Building Bazley's bound for ¹Σg⁺, ³Σu⁺, ¹Σu⁺ and ³Σg⁺ in Li₂⁴⁺ at R = 2 bohr

Two electrons move in the continuum around fixed nuclei: Li(1) and Li(2) are a distance R apart, where R = 2. In atomic units Ĥ = h₁ + h₂ + 1/r₁₂, with h = −∇²/2 − 3/r_Li(1) − 3/r_Li(2). Energies omit the nuclear repulsion, 9/2 = 4.5. The point group is D∞h, of whose rotations about the z axis only multiples of 45° are used to sort the states. In each of the sectors ¹Σg⁺ (totally symmetric), ³Σu⁺ (transforming like z), ¹Σu⁺ and ³Σg⁺, the levels are E₀ ≤ E₁ ≤ …, with each multiplet counted once. Which configurations carry the lower bound on E₀?

Bounds are rounded outwards (lower ones down, upper ones up), and M's diagonal is rounded up with a margin. Gaps and percentages come from the printed numbers.

The states of h below −0.92 are counted by the eigenvalues above 1 of its Birman–Schwinger kernel. Expanding that in 1300 Sturmians, with a bound on the rest, shows that eigenvalue number 28 is at most 0.967, so there are only 27: 5×σg + 4×σu + 3×πu + 2×πg + 2×δg + δu + φu. Gaussian orbitals |i⟩ approximate those, and 2×πu + 3×σg + 2×σu + πg + δg more, marked °, allow for correlation. Bounds on their residuals prove h ≥ Σ eᵢ|i⟩⟨i| − 0.92(1 − P), where P projects on all 40. These are the main ones used below, with their radius about the centre of charge and their e:

orbital | √⟨r²⟩ | e
1σg | 1.10 | −6.109
1σu | 1.14 | −5.917
2σg | 1.27 | −2.813
3σg | 2.2 | −2.229
2σu | 2.4 | −2.047
4σg | 3.0 | −1.398
3σu | 2.6 | −1.315
5σg | 4.0 | −1.207
4σu | 4.3 | −1.105
6σg° | 2.2 | −0.652
5σu° | 1.9 | −0.572
7σg° | 2.4 | −0.404
6σu° | 2.3 | −0.121

Without repulsion a configuration has its bare energy, the sum of its e. A state with an electron outside P is only known to lie above −6.109 − 0.92 = −7.029, a ceiling on every bound from these orbitals. Bazley's projection restores part of the repulsion: by Cauchy–Schwarz, 1/r₁₂ is at least the operator that is (Q r₁₂ Q)⁻¹ on a set Q of configurations and 0 elsewhere, so that replacement lowers every level. A bound is set either by an eigenvalue of the matrix inside Q or by something left outside. Q starts from the lowest configuration. Each later step adds the lowest one outside if that holds the bound down, and otherwise the one that gains most at that step. The first few give a certificate: with their bare energies D on a diagonal and a rounded matrix M ≥ Q r₁₂ Q, completing squares in D + M⁻¹ − x leaves as many negative ones as there are eigenvalues below x. That is done with the exact M⁻¹ and shown rounded, without terms under 0.0005, and rounding M and x can leave it a little below the table's row for the same configurations. The conclusions use each table's last row, and not these short certificates.

¹Σg⁺ has 8·9/2 (σg⊗σg) + 6·7/2 (σu⊗σu) + 5·6/2 (πu⊗πu) + 3·4/2 (πg⊗πg) + 3·4/2 (δg⊗δg) + 1·2/2 (δu⊗δu) + 1·2/2 (φu⊗φu) = 86 configurations. From above, 128 correlated Gaussians give −11.5382, which leaves 0.6798 to recover from bare (1σg)².

added to Q | its bare energy | bound set by | E₀ ≥ | recovered
(1σg)² | −6.109 − 6.109 = −12.218 | (1σu)² | −11.834 | 56.5%
(1σu)² | −5.917 − 5.917 = −11.834 | Q's matrix | −11.570 | 95.3%
1σg 3σg | −6.109 − 2.229 = −8.338 | Q's matrix | −11.564 | 96.2%
1σg 2σg | −6.109 − 2.813 = −8.922 | Q's matrix | −11.559 | 96.9%
1σg 7σg° | −6.109 − 0.404 = −6.513 | Q's matrix | −11.556 | 97.4%
1σg 5σg | −6.109 − 1.207 = −7.316 | Q's matrix | −11.553 | 97.8%
1σu 5σu° | −5.917 − 0.572 = −6.489 | Q's matrix | −11.551 | 98.1%
all 86 |  | Q's matrix | −11.545 | 99.0%

For the first three, with x = −11.565:

rows of M | rows of M⁻¹, to four decimals | diagonal of D + M⁻¹ − x
1.365  −0.652  −0.217 | 0.9560  0.4413  0.0796 | 0.3030
−0.652  1.402  0.058 | 0.4413  0.9177  0.0186 | 0.6487
−0.217  0.058  2.286 | 0.0796  0.0186  0.4445 | 3.6715

The quadratic form is about 3.672(v₃ + 0.022v₁ + 0.005v₂)² + 0.649(v₂ + 0.680v₁)² + 0.0016v₁². Outside Q nothing is below 1σg 2σg at −8.922, so E₀ ≥ −11.565, against the table's −11.564. Ignoring everything outside Q, (1σg)² alone, with its own ⟨r₁₂⟩, would give the false −12.218 + 1/1.364 ≈ −11.485. Using only M's diagonal would give −11.485, which is 0.0532 above the upper bound.

³Σu⁺ has 8·6 (σg⊗σu) + 5·3 (πu⊗πg) + 3·1 (δg⊗δu) = 66 configurations. From above, 128 correlated Gaussians give −11.5072, which leaves 0.5188 to recover from bare 1σg 1σu.

added to Q | its bare energy | bound set by | E₀ ≥ | recovered
1σg 1σu | −6.109 − 5.917 = −12.026 | Q's matrix | −11.535 | 94.6%
1σu 2σg | −5.917 − 2.813 = −8.730 | Q's matrix | −11.527 | 96.2%
1σu 3σg | −5.917 − 2.229 = −8.146 | Q's matrix | −11.523 | 97.0%
1σg 5σu° | −6.109 − 0.572 = −6.681 | Q's matrix | −11.521 | 97.3%
1σg 2σu | −6.109 − 2.047 = −8.156 | Q's matrix | −11.520 | 97.5%
1σu 7σg° | −5.917 − 0.404 = −6.321 | Q's matrix | −11.519 | 97.7%
1σu 5σg | −5.917 − 1.207 = −7.124 | Q's matrix | −11.517 | 98.1%
all 66 |  | Q's matrix | −11.511 | 99.3%

For the first three, with x = −11.524:

rows of M | rows of M⁻¹, to four decimals | diagonal of D + M⁻¹ − x
2.037  −0.267  −0.191 | 0.5059  0.0831  0.0432 | 0.0039
−0.267  1.651  −0.049 | 0.0831  0.6197  0.0198 | 3.4137
−0.191  −0.049  2.330 | 0.0432  0.0198  0.4331 | 3.8111

The quadratic form is about 3.811(v₃ + 0.011v₁ + 0.005v₂)² + 3.414(v₂ + 0.024v₁)² + 0.0014v₁². Outside Q nothing is below 1σg 2σu at −8.156, so E₀ ≥ −11.524, against the table's −11.523.

¹Σu⁺ has 8·6 (σg⊗σu) + 5·3 (πu⊗πg) + 3·1 (δg⊗δu) = 66 configurations. From above, 128 correlated Gaussians give −10.3101, which leaves 1.7159 to recover from bare 1σg 1σu.

added to Q | its bare energy | bound set by | E₀ ≥ | recovered
1σg 1σu | −6.109 − 5.917 = −12.026 | Q's matrix | −10.660 | 79.6%
1σu 2σg | −5.917 − 2.813 = −8.730 | Q's matrix | −10.631 | 81.3%
1σg 2σu | −6.109 − 2.047 = −8.156 | Q's matrix | −10.620 | 81.9%
1σu 3σg | −5.917 − 2.229 = −8.146 | Q's matrix | −10.607 | 82.7%
1σg 6σu° | −6.109 − 0.121 = −6.230 | Q's matrix | −10.593 | 83.5%
1σu 7σg° | −5.917 − 0.404 = −6.321 | Q's matrix | −10.577 | 84.4%
1σg 4σu | −6.109 − 1.105 = −7.214 | Q's matrix | −10.567 | 85.0%
all 66 |  | Q's matrix | −10.449 | 91.9%

For the first three, with x = −10.623:

rows of M | rows of M⁻¹, to four decimals | diagonal of D + M⁻¹ − x
0.733  −0.173  −0.141 | 1.4156  0.1577  0.0732 | 0.0126
−0.173  1.489  0.137 | 0.1577  0.6927  −0.0299 | 2.5857
−0.141  0.137  2.431 | 0.0732  −0.0299  0.4173 | 2.8843

The quadratic form is about 2.884(v₃ + 0.025v₁ − 0.010v₂)² + 2.585(v₂ + 0.061v₁)² + 0.0010v₁². Outside Q nothing is below 1σu 3σg at −8.146, so E₀ ≥ −10.623, against the table's −10.620.

³Σg⁺ has 8·7/2 (σg⊗σg) + 6·5/2 (σu⊗σu) + 5·4/2 (πu⊗πu) + 3·2/2 (πg⊗πg) + 3·2/2 (δg⊗δg) = 59 configurations. From above, 256 correlated Gaussians give −8.2152, which leaves 0.7068 to recover from bare 1σg 2σg.

added to Q | its bare energy | bound set by | E₀ ≥ | recovered
1σg 2σg | −6.109 − 2.813 = −8.922 | 1σg 3σg | −8.338 | 82.6%
1σg 3σg | −6.109 − 2.229 = −8.338 | Q's matrix | −8.288 | 89.7%
1σg 4σg | −6.109 − 1.398 = −7.507 | Q's matrix | −8.278 | 91.1%
1σu 5σu° | −5.917 − 0.572 = −6.489 | Q's matrix | −8.269 | 92.4%
1σu 3σu | −5.917 − 1.315 = −7.232 | Q's matrix | −8.258 | 93.9%
1σg 6σg° | −6.109 − 0.652 = −6.761 | Q's matrix | −8.250 | 95.1%
2σg 3σg | −2.813 − 2.229 = −5.042 | Q's matrix | −8.247 | 95.5%
all 59 |  | Q's matrix | −8.228 | 98.2%

For the first three, with x = −8.279:

rows of M | rows of M⁻¹, to four decimals | diagonal of D + M⁻¹ − x
1.576  −0.055  −0.314 | 0.6488  0.0174  0.0686 | 0.0058
−0.055  2.319  −0.068 | 0.0174  0.4320  0.0117 | 0.3730
−0.314  −0.068  2.989 | 0.0686  0.0117  0.3420 | 1.1140

The quadratic form is about 1.114(v₃ + 0.062v₁ + 0.010v₂)² + 0.373(v₂ + 0.045v₁)² + 0.0008v₁². Outside Q nothing is below 1σu 2σu at −7.964, so E₀ ≥ −8.279, against the table's −8.278.

Taking out of the full Q every configuration with an orbital of one symmetry lowers the bounds by:

orbitals | ¹Σg⁺ | ³Σu⁺ | ¹Σu⁺ | ³Σg⁺
σg | 0.673 (to bare (1σg)²) | 0.515 (to bare 1σg 1σu) | 1.577 (to bare 1σg 1σu) | 0.694 (to bare 1σg 2σg)
σu | 0.289 (to bare (1σu)²) | 0.515 (to bare 1σg 1σu) | 1.577 (to bare 1σg 1σu) | 0.025
πu | 0.003 | 0.001 | 0.036 | 0.006
πg | under 0.001 | 0.001 | 0.036 | under 0.001
δg | under 0.001 | under 0.001 | under 0.001 | under 0.001
δu | under 0.001 | under 0.001 | under 0.001 | unused
φu | under 0.001 | unused | unused | unused

The full bounds took 26 s. In the vector that attains each (uncertified), the slack comes from the projected repulsion and from replacing h by e. Those two parts reach from the unrounded bound up to that vector's own true energy, and so need not add up to the gap to the Gaussians' upper bound. That gap is also given relative to the ionization energy (the ion's ground energy, from a separate trial function, less this level's upper bound: −6.108 + 11.538 = 5.430 for ¹Σg⁺, −6.108 + 11.507 = 5.399 for ³Σu⁺, −6.108 + 10.310 = 4.202 for ¹Σu⁺, −6.108 + 8.215 = 2.107 for ³Σg⁺).

sector | leading weights | true − projected repulsion | ⟨h₁ + h₂⟩ − bare | gap
¹Σg⁺ | (1σg)² 0.673, (1σu)² 0.325, 1σg 2σg 0.00041 | 0.5480 − 0.5436 = 0.0044 | 0.0028 | 0.0068 (0.13%)
³Σu⁺ | 1σg 1σu 0.998, 1σu 2σg 0.00066, 1σu 3σg 0.00015 | 0.5120 − 0.5110 = 0.0010 | 0.0027 | 0.0038 (0.070%)
¹Σu⁺ | 1σg 1σu 0.980, 1σu 2σg 0.0084, 1σg 2σu 0.0034 | 1.6361 − 1.4920 = 0.1441 | 0.0133 | 0.1389 (3.3%)
³Σg⁺ | 1σg 2σg 0.978, 1σg 4σg 0.0068, 1σg 3σg 0.0043 | 0.6698 − 0.6613 = 0.0085 | 0.0100 | 0.0128 (0.61%)